A correlation in the four-colouring problem on the star (3.12.12) lattice

The infinite star (3.12.12) lattice has sites A to F in each cell (x,y). The bonds are A–B, A–C, A–F(0,−1), B–C, B–E(−1,0), C–D, D–E, D–F, E–F and their translates, where a bare letter means cell 0. Each site has one of the colours a, b, c, d, and δᵢⱼ is 1 for equal colours and 0 otherwise. The Boltzmann weight has a factor (1 − δᵢⱼ) for each bond. Bound ⟨δᵢⱼ⟩ on sites B and F(0,−1), averaged over the lattice's symmetries, in any periodic Gibbs state.

Bounds are rounded outwards (lower ones down, upper ones up), and the gaps between them come from the printed numbers.

Averaging over lattice symmetries and permuting the colours keeps a state Gibbs. In a Gibbs state any finite set of free sites has Boltzmann probabilities given its boundary (the Dobrushin–Lanford–Ruelle equations), but the boundary's distribution is unknown. So any quantity's average lies between its least and greatest conditional mean, and terms that average to zero by symmetry may be added to it first. The tables give these conditional means, with one boundary state for each distinct row of means, and in each ⟨X⟩ is the wanted average. Boundary states that break an exclusion, or leave the free sites no allowed state, cannot occur and are left out.

Let site 0 = A be free, with the boundary 1 = B, 2 = C, 3 = F(0,−1). Take X = (δ₁₃ + δ₂₃)/2.
boundary | odds a:b:c:d | X
aba | 0:0:1:1 | 1/2
abc | 0:0:0:1 | 0
X is least at abc, so ⟨X⟩ ≥ 0. X is greatest at aba, so ⟨X⟩ ≤ 1/2.

Let sites 0 = A and 1 = B be free, with the boundary 2 = C, 3 = F(0,−1), 4 = E(−1,0). Take X = (δ₀₄ + δ₁₃)/2 and Y = (δ₂₃ + δ₂₄)/2. By symmetry ⟨X⟩ = ⟨Y⟩.
boundary | odds ab:ac:ad:ba:bc:bd:ca:cb:cd:da:db:dc | X | Y | X − (X − Y) | X − (2/5)(X − Y)
aaa | 0:0:0:0:1:1:0:1:1:0:1:1 | 0 | 1 | 1.000 | 2/5
aab | 0:0:0:0:1:1:0:0:1:0:0:1 | 1/4 | 1/2 | 0.500 | 0.350
abb | 0:0:0:0:0:0:0:0:1:0:0:1 | 0 | 0 | 0 | 0
abc | 0:0:0:0:0:0:0:1:1:0:1:0 | 2/3 | 0 | 0 | 2/5
X − (X − Y) is least at abb and abc, so ⟨X⟩ ≥ 0. X − (2/5)(X − Y) is greatest at aaa and abc, so ⟨X⟩ ≤ 2/5.

Let sites 0 = E(−1,0), 1 = A and 2 = B be free, with the boundary 3 = D(−1,0), 4 = F(−1,0), 5 = C, 6 = F(0,−1). Take X = δ₀₁, Y = δ₀₅ and V = δ₅₆. By symmetry ⟨X⟩ = ⟨Y⟩ and ⟨X⟩ = ⟨V⟩.
boundary | X | Y | V | X − (2/5)(X − Y) + (1/15)(X − V) | X − (5/13)(X − Y) − (1/26)(X − V)
abaa | 1/2 | 0 | 1 | 4/15 | 0.327
abab | 2/3 | 0 | 0 | 0.444 | 5/13
abac | 2/5 | 0 | 0 | 4/15 | 0.231
abca | 2/7 | 4/7 | 0 | 0.419 | 5/13
abcc | 1/5 | 3/5 | 1 | 0.307 | 5/13
abcd | 0 | 2/3 | 0 | 4/15 | 0.256
X − (2/5)(X − Y) + (1/15)(X − V) is least at abaa, abac and abcd, so ⟨X⟩ ≥ 4/15. X − (5/13)(X − Y) − (1/26)(X − V) is greatest at abab, abca and abcc, so ⟨X⟩ ≤ 5/13.

Let sites 0 = A, 1 = B and 2 = C be free, with the boundary 3 = F(0,−1), 4 = E(−1,0), 5 = D. Take X = (δ₀₄ + δ₀₅ + δ₁₃ + δ₁₅ + δ₂₃ + δ₂₄)/6.
boundary | X
aaa | 0
aab | 1/3
abc | 4/11
X is least at aaa, so ⟨X⟩ ≥ 0. X is greatest at abc, so ⟨X⟩ ≤ 4/11.

Using every such identity gives a linear program for the boundary states' probabilities. Each row below adds one set of free sites, which replaces any that it contains. Gaps are relative to |⟨δᵢⱼ⟩ − 1/4|, the distance from random states, which is 0.0720 at the last row's midpoint.
region added | unknowns | ⟨δᵢⱼ⟩ ≥ | ⟨δᵢⱼ⟩ ≤ | gap | time
each single site | 2 | 0.000 | 0.500 | 694% | <0.01 s
A, B | 4 | 0.000 | 0.400 | 556% | <0.01 s
F(0,−1), A | 9 | 0.000 | 0.400 | 556% | <0.01 s
A, B, C | 8 | 0.000 | 0.364 | 506% | <0.01 s
E(−1,0), A, B | 13 | 0.266 | 0.364 | 136% | 0.02 s
A, B, C, D | 7 | 0.277 | 0.364 | 121% | <0.01 s
D(−1,0), E(−1,0), A, B, C | 15 | 0.304 | 0.342 | 53% | 0.04 s
D(−1,0), E(−1,0), F(−1,0), A, B, C | 9 | 0.304 | 0.342 | 53% | 0.01 s
D(0,−1), E(0,−1), F(0,−1), A(1,−1), B(1,−1), A, B | 40 | 0.304 | 0.340 | 50% | 0.8 s

In row 8, the range is [0.249, 0.358] from one region and its own symmetries alone, the same with identities between single sites and [0.304, 0.342] with those between pairs. The largest shifts, in total variation, that each neighbour alone can cause in a site's distribution sum to as much as 3×1 = 3.00, so Dobrushin's criterion does not apply.